Bose–Hubbard model on the simple orthorhombic lattice at filling 3/2

Each site of the infinite simple orthorhombic lattice holds any number of bosons, n = b†b. A site has 2 a-axis bonds, 2 b-axis bonds and 2 c-axis bonds.
H = −Σ_a-axis K_ij − 2 Σ_b-axis K_ij − ½ Σ_c-axis K_ij + Σ u_i, with K_ij = b_i†b_j + h.c. and u = 30n(n − 1).
Bound e, the lowest energy per site at mean density ⟨n⟩ = 3/2.

Bounds and percentage ranges are rounded outwards (lower ends down, upper ends up). Gaps and other percentages come from the printed numbers.

Anderson's bound writes H as a sum of overlapping cluster Hamiltonians h, each at least its lowest level. A chemical potential handles the density: replacing u by v = u − 50n shifts e by −75. Each h conserves N = Σ n, so small N can be diagonalized (levels at or near the minimum are rounded down, to certified floors). For the tail of large N, h is bounded by a sum of one-site floors, since ±K_ij ≤ n_i + n_j.
An a-axis bond has h = −K₁₂ + (1/7)(v₁ + v₂). On |2, 1⟩, |3, 0⟩ (symmetrized) it is [−104/7, −√3; −√3, 30/7]. For N = 0…4 the lowest levels are 0, −8.143, −14.729, −15.0126, −12.666. For whole n the floor is (30/7)n² − (87/7)n ≥ 9n − 180/7 on each end, so h ≥ 9N − 360/7, which is at least −6.4286 from N = 5 on.
A b-axis bond has 2 times the h of an a-axis bond.
A c-axis bond has 1/2 times the h of an a-axis bond.
So e ≥ 75 − 15.0126 − 30.0252 − 7.5063 ≥ 22.455.

For the star of bonds around a site, let h be 0.55u − 32.1n at the centre, plus the mean of 0.13u − 7.3n − K over its 2 a-axis neighbours, plus the mean of 0.26u − 15.2n − 2K over its 2 b-axis neighbours, plus the mean of 0.06u − 3.4n − 0.5K over its 2 c-axis neighbours. For N = 0…13 the lowest levels are 0, −32.203, −40.318, −47.94, −51.914, −55.592, −57.903, −59.701, −61.305, −61.994, −62.2081, −62.163, −61.862, −61.155, and none is below −59.657 from there to N = 17. For whole n the floor is 16.5n² − 52.1n ≥ 3n − 44.2 on the centre, 1.95n² − 6.1n ≥ 3n − 10.4 on each of 2 tips, 3.9n² − 12.5n ≥ 3n − 15.4 on each of 2 tips and 0.9n² − 2.85n ≥ 3n − 9.45 on each of 2 tips, so h ≥ 3N − 114.7, which is at least −60.7 from N = 18 on. The stars add up to H with u replaced by u − 58n, so e ≥ 87 − 62.2081 ≥ 24.791.

Trial states bound e from above. The best Gutzwiller product of one-site states that was found has probabilities P(0), P(1), … ≈ 0.004, 0.502, 0.483, 0.011, <0.001, … with |⟨b⟩| = 0.87. From its unrounded amplitudes, on-site energy 30.887 and hopping −5.261 give e ≤ 25.626. Products of clusters of 2 sites, holding 1/2 of the b-axis bonds, give 25.513. Those of 4 sites, holding 3/4 of the b-axis bonds, give 25.453.

In the table, a cluster's bonds first have equal weights within a class, each with its share of its ends. Then each u, n and bond gets its own weight. The chemical potential is optimized for every entry. Sectors up to the listed N are certified one by one, on symmetric states, which hold the lowest level by Perron–Frobenius. Gaps from the reweighted bounds to 25.453 are relative to T = 5.42, the size of the hopping energy in the cluster product.
clusters | sites | N ≤ | states in the largest sector | e ≥ (equal) | e ≥ (reweighted) | gap | seconds
bonds | 2, 2, 2 | 24 | 13 | 22.455 | 22.455 | 55% | 0.2
4-rings | 4, 4, 4 | 10 | 76 | 23.861 | 24.111 | 25% | 0.3
stars | 7 | 17 | 18876 | 24.816 | 24.824 | 12% | 8

Once averaged over the lattice's symmetries, a state has the same ⟨n⟩, ⟨u⟩ and ⟨K⟩ throughout each class, and reweighting exploits that. The optimum of the equally weighted stars has these uncertified averages:
part | averages | its best share of the class's u or K
α: 1 site of degree 6 | ⟨n⟩ = 1.51, ⟨u⟩ = 31.47 | 0.55
β: 2 sites of degree 1 | ⟨n⟩ = 1.48, ⟨u⟩ = 29.81 | 0.13
γ: 2 sites of degree 1 | ⟨n⟩ = 1.51, ⟨u⟩ = 31.10 | 0.26
δ: 2 sites of degree 1 | ⟨n⟩ = 1.46, ⟨u⟩ = 27.99 | 0.06
2 a-axis bonds α–β | ⟨K⟩ = 1.65 | 1.00
2 b-axis bonds α–γ | ⟨K⟩ = 1.83 | 1.00
2 c-axis bonds α–δ | ⟨K⟩ = 1.50 | 1.00
After reweighting, ⟨u⟩ = 30.87 on sites, ⟨K⟩ = 1.65 on a-axis bonds, ⟨K⟩ = 1.81 on b-axis bonds and ⟨K⟩ = 1.52 on c-axis bonds. Leaving the weights of n or of u unoptimized gives 24.818 or 24.817. With all weights free, also making equivalent sites agree on every P(n) up to n = 5 adds nothing visible. At the reweighted optimum (24.824) the 7-site cluster has N = 10 and 11 with weights 0.50 and 0.50, and P(n) ≈ 0.005, 0.500, 0.485, 0.010, <0.001, … on a site of degree 6, against 0.004, 0.502, 0.484, 0.010, <0.001, … in the cluster product. Thus 24.824 ≤ e ≤ 25.453, and the Gutzwiller bound is too high by 3.1% to 15% of T.

With the hopping scaled by s, using reweighted 4-rings:
s | e ≥ | Gutzwiller e ≤ | its largest |⟨b⟩|
1/4 | 28.688 | 29.073 | 0.75
1/2 | 27.262 | 28.036 | 0.79
3/4 | 25.733 | 26.887 | 0.83
5/4 | 22.406 | 24.259 | 0.90
3/2 | 20.627 | 22.792 | 0.93
2 | 16.874 | 19.596 | 0.98
As e is concave in s, the true hopping energy at s = 1 is at least (16.874 − 25.453)/1 = −8.579 and at most (25.453 − 28.688)/0.75 < −4.313.